Moment hierarchy for the spin-2 Heisenberg model on a partly triangle-decorated square-octagon lattice, J = (1, 1, 1)

Spins 2 sit on the infinite square-octagon lattice with an extra site joined to both ends of each bond of one kind. Its 2D cell has six sites (A1 to A4, B1, B2), and A4(−1,0) is A4 shifted by (−1,0) cells. Each cell's ten bonds form three symmetry classes:
class 1, J₁ = 1: A1–A3, A1–A4(−1,0), A2–A3(0,−1), A2–A4(−1,−1) (original bonds, making squares)
class 2, J₂ = 1: A1–A2, A3–A4 (original bonds, making dimers)
class 3, J₃ = 1: A1–B1, A2–B1, A3–B2, A4–B2 (making three-site paths)
H = Σ J Sᵢ·Sⱼ counts each bond once, with ħ = 1. Bound the ground-state energy per site, e.

Bounds and proved ranges are rounded outwards (lower ends down, upper ends up), and a tiny safety margin can shift even round values. Gaps and percentages come from the printed numbers.

Let c₁, c₂, c₃ be the means of ⟨S·S⟩ over each class. Then e = (2/3)c₁ + (1/3)c₂ + (2/3)c₃. Adding angular momenta shows 2c₁ ≥ −10 on a two-arm star (A1, A3, A4(−1,0)) and c₂ + 2c₃ ≥ −9 on a triangle (A1, A2, B1). Multiplying by 1/3 and 1/3 and summing gives e ≥ −6.3334.

Any state bounds e from above. These repeat a unit along the given cell vectors, perhaps with commuting or disjoint gates on top, so that interval arithmetic can evaluate them on the infinite lattice.
optimized unit | repeated by | e ≤
twelve unentangled spins | (1,1) (1,−1) | −4.6666
twelve spins with 20 commuting gates exp(−iθSᶻSᶻ), one a bond, in local axes | (1,1) (1,−1) | −5.1299
two 6-site clusters | (1,1) (1,−1) | −5.0036
two 6-site clusters joined by four 2-site gates | (1,1) (1,−1) | −5.1639

The matrix ⟨P†Q⟩ over any list of operators is positive semidefinite in every state. A ground state averaged over symmetries keeps its energy, so entries can be equated under translations and 8 point operations, and many vanish or coincide by spin symmetries and time reversal. Optimizing over the remaining entries, or moments, is a semidefinite program, whose dual certificate is verified in interval arithmetic. Lists are centred on A1 and B1, with 1 included, and reach is the sum of an operator's sites' distances from the centre, in bonds. For example, with A1, A3, A2 as sites 0 to 2, the matrix's real part, summed over components, includes
P \ Q | S₀ | S₁ | S₂ | iS₀×S₁ | iS₀×S₂
S₀ | 6 | c₁ | c₂ | −c₁ | −c₂
S₁ | c₁ | 6 | ⟨S₁·S₂⟩ | c₁ | 0
S₂ | c₂ | ⟨S₁·S₂⟩ | 6 | 0 | c₂
iS₀×S₁ | −c₁ | c₁ | 0 | 36 − c₁ − ⟨(S₀·S₁)²⟩ | 6⟨S₁·S₂⟩ − Re⟨(S₀·S₁)(S₀·S₂)⟩
iS₀×S₂ | −c₂ | 0 | c₂ | 6⟨S₁·S₂⟩ − Re⟨(S₀·S₁)(S₀·S₂)⟩ | 36 − c₂ − ⟨(S₀·S₂)²⟩

rung | operators added (how many at each centre) | moments | e ≥ | relative gap to −5.1639 | uncertified c₁, c₂, c₃ | seconds
1 | Sᵢ to reach 1 (5+3) | 6 | −7.0001 | 36% | −6.00, −3.00, −3.00 | <0.1
2 | Sᵢ to reach 5 (58+47) | 106 | −7.0001 | 36% | −6.00, −3.00, −3.00 | <0.1
3 | Sᵢ·Sⱼ on bonds to reach 6 (30+23) | 188 | −7.0001 | 36% | −6.00, −3.00, −3.00 | <0.1
4 | Sᵢ×Sⱼ on bonds to reach 6 (30+23) | 335 | −5.5385 | 7.3% | −4.51, −1.58, −3.01 | 0.2
5 | rank-2 SᵢSⱼ on bonds to reach 6 (30+23) | 335 | −5.5385 | 7.3% | −4.51, −1.58, −3.01 | 0.2
6 | products of spins two steps apart to reach 3 (42+24) | 668 | −5.4889 | 6.3% | −4.49, −1.64, −2.93 | 0.5
7 | three-spin products to reach 3 (56+20) | 1314 | −5.4435 | 5.4% | −4.50, −1.70, −2.81 | 1
8 | Sᵢ×Sⱼ on bonds to reach 10 (85+67); products of spins two steps apart to reach 5 (108+60); three-spin products to reach 6 (152+92) | 4394 | −5.4219 | 5.0% | −4.49, −1.65, −2.82 | 37
Rank 2 is the symmetric traceless part of the tensor product, and pairs two steps apart get all three products. Three-spin products live on connected triples, as Sᵢ(Sⱼ·Sₖ) and Sᵢ·(Sⱼ×Sₖ). The levels of a two-arm star require 2c₁ ≥ −10, but rungs 1, 2 and 3 have −12.00, −12.00 and −12.00. Rung 4 has −9.02. Here and below, a list inherits the bound of any list that it contains, where that is higher than its own solve gave.

Starting from rung 7's −5.4435, each group of operators is either dropped or extended by one shell, and the extensions' gains were used to choose rung 8:
operators | e ≥ if dropped | next reach (how many) | moments | e ≥ if extended
Sᵢ | −5.4817 | 6 (81+69) | 1578 | −5.4429
Sᵢ·Sⱼ on bonds | −5.4531 | 7 (50+35) | 1428 | −5.4433
Sᵢ×Sⱼ on bonds | −5.4969 | 7 (50+35) | 1540 | −5.4340
rank-2 SᵢSⱼ on bonds | −5.4435 | 7 (50+35) | 1654 | −5.4435
products of spins two steps apart | −5.4646 | 4 (96+60) | 1738 | −5.4381
three-spin products | −5.4889 | 4 (68+36) | 1494 | −5.4410
Dropping Sᵢ×Sⱼ on bonds costs most, 0.0534 or 19% of that rung's gap. Of the extensions that were run, that of Sᵢ×Sⱼ on bonds gains most, 0.0095 or 3.4% of that rung's gap.

Rung 8 raises the −6.3334 worked out above to −5.4219, with a separate certificate that isn't printed. So −5.4219 ≤ e ≤ −5.1639, which is 0.4973 to 0.7553 below the unentangled state's −4.6666. Minimizing and maximizing a mean under rung 7 and e ≤ −5.1639 bounds it too.
symmetry-averaged mean | rung 8, uncertified | best trial state | proved range
c₁ | −4.487 | −4.196 | −4.871 to −3.630
c₂ | −1.646 | −1.885 | −4.093 to 2.039
c₃ | −2.823 | −2.607 | −4.262 to −1.317
S·S on A1–A2(0,1) (2 steps) | 3.798 | not run | ≥ 2.536
S·S on A1–B2 (2 steps) | 2.191 | not run | 0.308 to 3.476
S·S on A1–B1(0,1) (3 steps) | −2.150 | not run | −4.234 to 0.858
S·S on A1–B2(0,−1) (3 steps) | −0.133 | not run | not run
S·S on A1–A2(1,0) (4 steps) | 1.127 | not run | not run

At other values of the spin S, rung 7 and a state with commuting gates, its repeating unit and angles chosen afresh for each row, give these bounds, beside the rung's uncertified means, all divided by S²:
S | e/S² ≥ | e/S² ≤ | relative gap | c₁ | c₂ | c₃ | S·S on A1–A2(0,1)
1/2 | −1.9519 | −1.6786 | 16% | −1.62 | 0.01 | −1.31 | 0.87
1 | −1.5704 | −1.4045 | 12% | −1.26 | −0.34 | −0.93 | 0.91
3/2 | −1.4296 | −1.3224 | 8.1% | −1.17 | −0.40 | −0.78 | 0.94
5/2 | −1.3204 | −1.2588 | 4.9% | −1.10 | −0.44 | −0.66 | 0.96
3 | −1.2938 | −1.2431 | 4.1% | −1.08 | −0.45 | −0.63 | 0.97